The lowest energy per electron in the pair-hopping model on the maple-leaf lattice

Spin-½ electrons move on an infinite two-dimensional lattice with sites A, B, C, D, E and F in each cell. Each cell's bonds, with the far end's cell offset in brackets, are of three types:
  α: A–B, A–F, B–C, C–D, D–E, E–F
  β: A–D(1,0), B–E(0,1), F–C(1,−1)
  γ: A–E(1,0), B–D(1,0), B–F(0,1), C–E(0,1), A–C(1,−1), F–D(1,−1)
Each site has five bonds.

  H = Σ_bonds [−t T_ij − W P_ij] + Σ_sites U d_i,

with T_ij = Σ_σ (c†_iσ c_jσ + h.c.), n_i = n_i↑ + n_i↓, d_i = n_i↑ n_i↓ and P_ij = c†_i↑ c†_i↓ c_j↓ c_j↑ + h.c. Here t = 1, W = 2 and U = −2. What is the least x = x_c for which H + xN ≥ 0 at every electron number N? Then −x_c is the infimum of the energy per electron.

Bounds are rounded outwards (lower ones down, upper ones up), and Lanczos's values of Δ up; a tiny safety margin can shift even round values. Percentages come from the printed bounds.

A lower bound on x_c. A pair of energy Δ shows that x_c ≥ −Δ/2. At wave vector k the one-electron levels solve ε⁶ − 15ε⁴ + (16 + 8 cos k₁ + 8 cos k₂ + 8 cos(k₁ − k₂))ε³ + (27 − 24 cos k₁ − 24 cos k₂ − 24 cos(k₁ − k₂))ε² − (24 − 12 cos k₁ − 12 cos k₂ − 4 cos(k₁ + k₂) − 12 cos(k₁ − k₂) − 4 cos(2k₁ − k₂) − 4 cos(k₁ − 2k₂))ε − 11 + 8 cos k₁ + 8 cos k₂ + 2 cos 2k₁ − 8 cos(k₁ + k₂) + 8 cos(k₁ − k₂) + 2 cos 2k₂ − 8 cos(2k₁ − k₂) − 8 cos(k₁ − 2k₂) + 2 cos(2k₁ − 2k₂) = 0. Apply c†_A↑ c†_A↓ + c†_B↑ c†_B↓ + c†_C↑ c†_C↓ + c†_D↑ c†_D↓ + c†_E↑ c†_E↓ + c†_F↑ c†_F↓, summed over the cells R with phase exp(ik·R) at k = (0, 0), to the empty lattice. Lanczos's recursion from this state has the diagonal elements −12, −3.2, −113/60, −11417/4980, ≈−2.3197 and squared couplings 20, 15.36, 2075/144, ≈17.179. Numbers marked ≈ are rounded from exact fractions, which the later steps use. Two vectors give Δ = −7.6 − √(19.36 + 20) ≤ −13.8737, and further ones −14.0790, −14.1036 and −14.1075.
A larger basis has every configuration, up to translation, that H reaches in a few steps from a pair within one site. With 90 of them, the lowest Δ is about −14.083 at k = (0, 0), −13.135 at (0, π/2), −11.428 at (0, π), −12.838 at (π/3, −π/3), −10.244 at (2π/3, −2π/3), −12.480 at (2π/3, 2π/3) and −11.537 at (π, π/2). At k = (0, 0) the proved bounds are:
steps | configurations | x_c is at least
1 | 36 | 6.9418
2 | 90 | 7.0414
3 | 180 | 7.0525
4 | 294 | 7.0539
6 | 612 | 7.0540
Going on to 810 configurations adds nothing at this precision.
One electron at k = (0, 0) has energy at most −5.0000, so x_c ≥ 5, which is no better.

An upper bound. Spread the terms of one cell of H + xN over equivalent places in a cluster operator h, or in several (I, II, …). The whole is then a positive sum of symmetric copies of these, so if the empty state is lowest in each, it is an exact ground state. The table has the least x for which this was proved, with each type of term's total shared equally and with the shares optimized. In equal sharing, each of several clusters counts once for every symmetric copy that it has per cell. All sites are equivalent. Sites are named by position, so B10 is site B of cell (1,0).
row | sites | bonds | equal weights | optimized | excess over 7.054 | seconds
(a) | A00 D10; A01 C10; A00 B00 | 1β; 1γ; 1α | 8.831 | 8.831 | 25% | <0.1
(b) | A00 B00 D10 | 1α 1β 1γ | 8.326 | 8.195 | 16% | <0.1
(c) | A00 B00 F01 D10 | 1α 1β 3γ | 8.854 | 7.869 | 12% | <0.1
(d) | A00 B00 E01 F01 D10 | 2α 2β 3γ | 8.095 | 7.637 | 8.3% | 0.2
(e) | A00 B00 E01 F01 C10 D10 | 3α 3β 3γ | 8.589 | 7.537 | 6.8% | 0.2
(f) | A00 B00 C00 E01 F01 D10 | 3α 2β 4γ | 8.170 | 7.450 | 5.6% | 0.5
(g) | A00 B00 C00 E01 F01 C10 D10 | 4α 3β 4γ | 8.371 | 7.376 | 4.6% | 2

Row (a), with sites numbered from 1 as listed, has bonds β 12 in I, γ 12 in II and α 12 in III. At x = 8.84, take
  h on I = −3 T_12 − 6 P_12 − 2.4(d_1 + d_2)/2 + 10.608(n_1 + n_2)/2.
  h on II = −6 T_12 − 12 P_12 − 4.8(d_1 + d_2)/2 + 21.216(n_1 + n_2)/2.
  h on III = −6 T_12 − 12 P_12 − 4.8(d_1 + d_2)/2 + 21.216(n_1 + n_2)/2.
With 1, 2, … electrons the lowest levels are all positive: about 2.30, 0.01, 11.71, 18.82 on I; 4.61, 0.02, 23.42, 37.63 on II; 4.61, 0.02, 23.42, 37.63 on III. So x_c ≤ 8.84. The table's 8.831 has a separate certificate, not shown, with less rounded coefficients.

Row (b) has bonds α 12, β 13, γ 23. At x = 8.2, take
  h = −6 T_12 − 3 T_13 − 6 T_23 − 12 P_12 − 6 P_13 − 12 P_23 + 0.236 d_1 − 12.448 d_2 + 0.212 d_3 + 12.843 n_1 + 23.503 n_2 + 12.854 n_3.
The levels are all positive: about 5.78, 0.02, 20.10, 30.08, 67.34, 86.40. So x_c ≤ 8.2. The table's 8.195 has a separate certificate.

Row (d) has bonds α 12 34, β 15 23, γ 24 25 45. At x = 7.64, take
  h = −4.87 T_12 − 1.13 T_34 + 0.603 T_15 − 3.603 T_23 − 3.241 T_24 − 2.933 T_25 + 0.174 T_45 − 14.599 P_12 + 2.599 P_34 + 2.784 P_15 − 8.784 P_23 − 8.51 P_24 − 5.443 P_25 + 1.953 P_45 + 7.341 d_1 − 13.373 d_2 − 3.581 d_3 − 3.749 d_4 + 1.362 d_5 + 3.845 n_1 + 30.094 n_2 + 6.395 n_3 + 5.182 n_4 + 0.324 n_5.
The levels are all positive: about 0.004, 0.008, 0.15, 1.19, 6.30, 8.61, 14.51, 20.03, 58.78, 79.68. So x_c ≤ 7.64. The table's 7.637 has a separate certificate.

Row (e) has bonds α 12 34 56, β 16 23 45, γ 24 26 46. At x = 7.54, take
  h = −6(T_12 + T_34 + T_56)/3 − 3(T_16 + T_23 + T_45)/3 − 6(T_24 + T_26 + T_46)/3 − 12(P_12 + P_34 + P_56)/3 − 6(P_16 + P_23 + P_45)/3 − 12(P_24 + P_26 + P_46)/3 + 7.267(d_1 + d_3 + d_5)/3 − 19.267(d_2 + d_4 + d_6)/3 + 8.384(n_1 + n_3 + n_5)/3 + 36.856(n_2 + n_4 + n_6)/3.
The levels are all positive: about 1.47, 0.006, 3.13, 4.63, 8.91, 11.84, 21.68, 26.43, 42.52, 48.52, 69.76, 78.48. So x_c ≤ 7.54. The table's 7.537 has a separate certificate.

Row (g) is best, and equal weights reach only 8.095. Result: 7.054 ≤ x_c ≤ 7.376. So no larger complex can lie more than 0.322 per electron below the best of the trial states. The upper bound comes from row (g), by a separate certificate that is not shown.